The first gap of a non-separable two-dimensional optical lattice, without searching the zone

An atom in the infinite continuum has H = −(∂x² + ∂y²) + V, of period 2π in each coordinate, with

V = −1.5 C₁ − 1.5 C₂ + 0.3 C₃
C₁ = cos x
C₂ = cos y
C₃ = cos x cos y

All quantities are dimensionless, and Eₙ(k) is the nth Bloch level. Bound Δ = min E₂(k) − max E₁(k).

Bounds are rounded outwards (lower ones down, upper ones up). Percentages and bounds on Δ come from the printed numbers.

First compare with separable potentials. For factors in [−1, 1], a product falls short of 1 by at most the sum of their shortfalls, and is at most the mean of their squares. Both bounds are exact at the origin:

−1 + cos x + cos y ≤ C₃ ≤ 1/2 + (1/4) cos 2x + (1/4) cos 2y
V ≥ V₋ = −0.3 − 1.2 cos x − 1.2 cos y
V ≤ V₊ = 0.15 − 1.5 cos x + 0.075 cos 2x − 1.5 cos y + 0.075 cos 2y

Their bands are sums of one-dimensional bands, whose edges are periodic or antiperiodic levels. Leaving out the constants:

axis | V₋: band 1 starts above | V₋: band 2 starts above | V₊: band 1 ends below
x | −0.506 | 0.620 | −0.676
y | −0.506 | 0.620 | −0.676

So E₁ ≤ 0.15 − 0.676 − 0.676 = −1.202 and, exciting along x, E₂ ≥ −0.3 + 0.62 − 0.506 = −0.186. That proves Δ ≥ 1.016.

Next put walls at x, y = ±π. Every Bloch state is allowed by free (Neumann) walls, and every state within hard (Dirichlet) walls obeys any Bloch condition. So at all k, E₂ is at least the second free level N₂, and E₁ at most the first hard level D₁. The box's states separate by parity. Term by term V ≥ −(1.5×1 + 1.5×1 + 0.3×1) = −3.3, and subdividing the cell proves V ≥ v = −2.71.

The factor cosⁿ(x/2) vanishes on the walls, and has ⟨−∂x²⟩ = n²/(8n − 4) and ⟨cos hx⟩ = n!²/[(n − h)!(n + h)!]. The product with n = 2 and 2 has kinetic energy 1/3 + 1/3, and ⟨C₁⟩ = 2/3, ⟨C₂⟩ = 2/3 and ⟨C₃⟩ = 4/9. So D₁ ≤ −1.200.

N₂ is the least of the second all-even free level and the other parities' lowest ones. To see how one is bounded, take the lowest that is odd only in x.

function | kinetic energy t | mean square
f₁ = sin(x/2) | 0.25 | 1/2
f₂ = sin(x/2) cos y | 1.25 | 1/4
f₃ = sin(3x/2) | 2.25 | 1/2
f₄ = sin(3x/2) cos y | 3.25 | 1/4
f₅ = sin(x/2) cos 2y | 4.25 | 1/4
f₆ = sin(3x/2) cos 2y | 6.25 | 1/4

C₁f₁ = −(1/2) f₁ + (1/2) f₃
C₂f₁ = f₂
C₃f₁ = −(1/2) f₂ + (1/2) f₄
Vf₁ = 0.75 f₁ − 1.65 f₂ − 0.75 f₃ + 0.15 f₄
C₁f₂ = −(1/2) f₂ + (1/2) f₄
C₂f₂ = (1/2) f₁ + (1/2) f₅
C₃f₂ = −(1/4) f₁ + (1/4) f₃ − (1/4) f₅ + (1/4) f₆
Vf₂ = −0.825 f₁ + 0.75 f₂ + 0.075 f₃ − 0.75 f₄ − 0.825 f₅ + 0.075 f₆

Orthogonal to f₁ and f₂, H ≥ t + v ≥ 2.25 − 2.71 = −0.46. So E = −0.85 is a lower bound if the Schur complement of H − E on f₁ and f₂ is nonnegative. Each other function lowers that by at most the product of its couplings over t + v − E, which leaves 1/2 × [[a, b], [b, c]], with
a = 1.85 − 0.5625/0.39 − 0.01125/1.39 ≥ 0.399
c = 1.425 − 0.005625/0.39 − 0.28125/1.39 − 0.3403125/2.39 − 0.0028125/4.39 ≥ 1.065
|b| = |−0.825 + 0.05625/0.39 + 0.05625/1.39| ≤ 0.641
As a > 0 and ac ≥ b², this level is at least −0.85. That is no better than the −0.186 from V₋.

In large bases of sines and cosines, Ritz's method and a Schur complement, with V ≥ −2.71 on the omitted functions, give:

walls | first function | its energy | lowest level | second level
free | 1 | 0 | [−1.278, −1.277] | [0.672, 0.673]
free | sin(y/2) | 1 | [−0.08315, −0.08314] | –
free | sin(x/2) | 1 | [−0.08315, −0.08314] | –
free | sin(x/2) sin(y/2) | 2.075 | [1.257, 1.258] | –
hard | cos(x/2) cos(y/2) | −0.925 | [−1.24142, −1.24141] | –

So N₂ ≥ −0.08315, from the sin(x/2) level, D₁ ≤ −1.24141, and Δ ≥ 1.15826. Conversely, E₂ ≤ −0.08314 at k = (1/2, 0) and E₁ ≥ −1.24142 at (1/2, 1/2), so Δ ≤ 1.15828. Reflected in the walls, a box's states are Bloch states, and here the walls lose nothing within the precision. Smaller bases, with at least one function for each level, fall short of that upper bound on Δ as follows.

kinetic energy up to | free functions | N₂ ≥ | D₁ ≤ | Δ ≥ | relative shortfall | time
1 | 6 | −1.99 | −0.92 | −1.07 | 192% | 9 ms
2.5 | 13 | −0.54 | −1.22 | 0.68 | 41% | 19 ms
5 | 22 | −0.093 | −1.234 | 1.141 | 1.5% | 7 ms
10 | 39 | −0.08319 | −1.24138 | 1.15819 | 0.0078% | 8 ms

Moving one pair of walls to 0 and 2π gives N₂ ≥ −1.26 and D₁ ≤ −0.07 for x; N₂ ≥ −1.26 and D₁ ≤ −0.07 for y. Each of these fails to separate the bands.